Bounds on ground-state correlations in the spinless t–V model on the honeycomb lattice at n = 1/2

Spinless fermions move on an infinite two-dimensional lattice with sites A and B in each cell. Each cell's bonds, with the far end's cell offset in brackets, are A–B, B–A(1,0), B–A(0,1). Each site has three bonds.

  H = Σ_bonds [−t T_ij + V q_i q_j],

with T_ij = c†_i c_j + h.c. and q_i = n_i − ½. Here t = 1 and V = 1. There are n = 1/2 fermions per site, or 1 per cell, and e is the ground-state energy per site. What can be proved about ⟨q(A00) q(B00)⟩ and ⟨T(A00,B00)⟩ and about other local means, in any ground state averaged over the translations and point symmetries of H? Sites are named by position, so B10 is site B of cell (1,0).

Bounds and proved ranges are rounded outwards (lower ends down, upper ends up). Percentages and ratios come from the printed numbers.

Averaging also over the particle–hole symmetry changes none of the means bounded here. The state's expectation values (moments) have the given density, and obey four more kinds of constraint. Minimizing and maximizing a mean over all symmetric moments that do so is a semidefinite program, whose dual certifies the range.

Positivity: ⟨O†O⟩ ≥ 0 for every O on one bond, and for all linear combinations of the following. Operators are taken from windows: those of radius 0 to 5, counted in bonds, around the sites A00 B00 hold 2, 6, 14, 24, 38 and 54 sites. The largest supplies c_i. That of radius 4 supplies n_i; c†_i c_j; c_i c_j; q_i c_j. Here a pair i, j is a bond. Adjoints are included. Positivity is also imposed for all O on the sites B00 A01 B01 A10 B10 A11. These involve 267 moments and give e ≥ −0.9297.

Energy: a ground state lies below every trial state. Uncorrelated sites, filled at random, have energy 0. A Hartree–Fock state (densities that differ by up to 0.14 on equivalent sites) gives e ≤ −0.8906. Separate strips holding 11/12 of the bonds, in matrix-product states of bond dimension 50, give e ≤ −0.8553. So the moments' energy is held below −0.8906.

Stationarity: ⟨[H, O]⟩ = 0 for every number-conserving O. A search among O of low degree gave four independent equations with no new moments.

Stability: the state is a ground state of H − μN for some chemical potential μ, so ⟨O†[H − μN, O]⟩ ≥ 0. This is imposed for linear combinations of one-site operators from the window of radius 4. Particle–hole symmetry allows μ = 0, so they may add or remove particles. For Hermitian O it is the sum rule ⟨[O, [H, O]]⟩ ≥ 0:
  O = q(A00) gives 3⟨T(A00,B00)⟩ ≥ 0.

The table has the proved ranges as constraints are added, and then as some are weakened again.
constraints | ⟨q(A00) q(B00)⟩ | ⟨T(A00,B00)⟩ | seconds
single bonds and energy | −0.250 to −0.031 | 0.343 to 1.000 | <0.1
positivity and energy | −0.163 to −0.066 | 0.430 to 0.528 | 3
+ stationarity | −0.163 to −0.066 | 0.430 to 0.528 | 3
+ stability | −0.163 to −0.066 | 0.430 to 0.528 | 3
no energy ceiling | −0.235 to −0.064 | 0.110 to 0.528 | 3
no energy ceiling and no stability | −0.250 to 0.250 | −0.528 to 0.528 | 2
For ⟨q(A00) q(B00)⟩, stationarity leaves the range as it is. With no ceiling it is 1.8 times as wide, and there stability cuts 66% of the range. For ⟨T(A00,B00)⟩, stationarity leaves the range as it is. With no ceiling it is 4.3 times as wide, and there stability cuts 60% of the range.

With all constraints, the proved ranges are these, beside uncertified values.
mean | bonds apart | proved range | best trial state
⟨T(A00,B00)⟩ | 1 | 0.430 to 0.528 | 0.521
⟨q(A00) q(B00)⟩ | 1 | −0.163 to −0.066 | −0.073
⟨q(A00) q(A01)⟩ | 2 | −0.032 to 0.113 | 0.004

The energy itself is known to 4.4% of the 0.8906 gained over the uncorrelated sites: −0.9297 ≤ e ≤ −0.8906.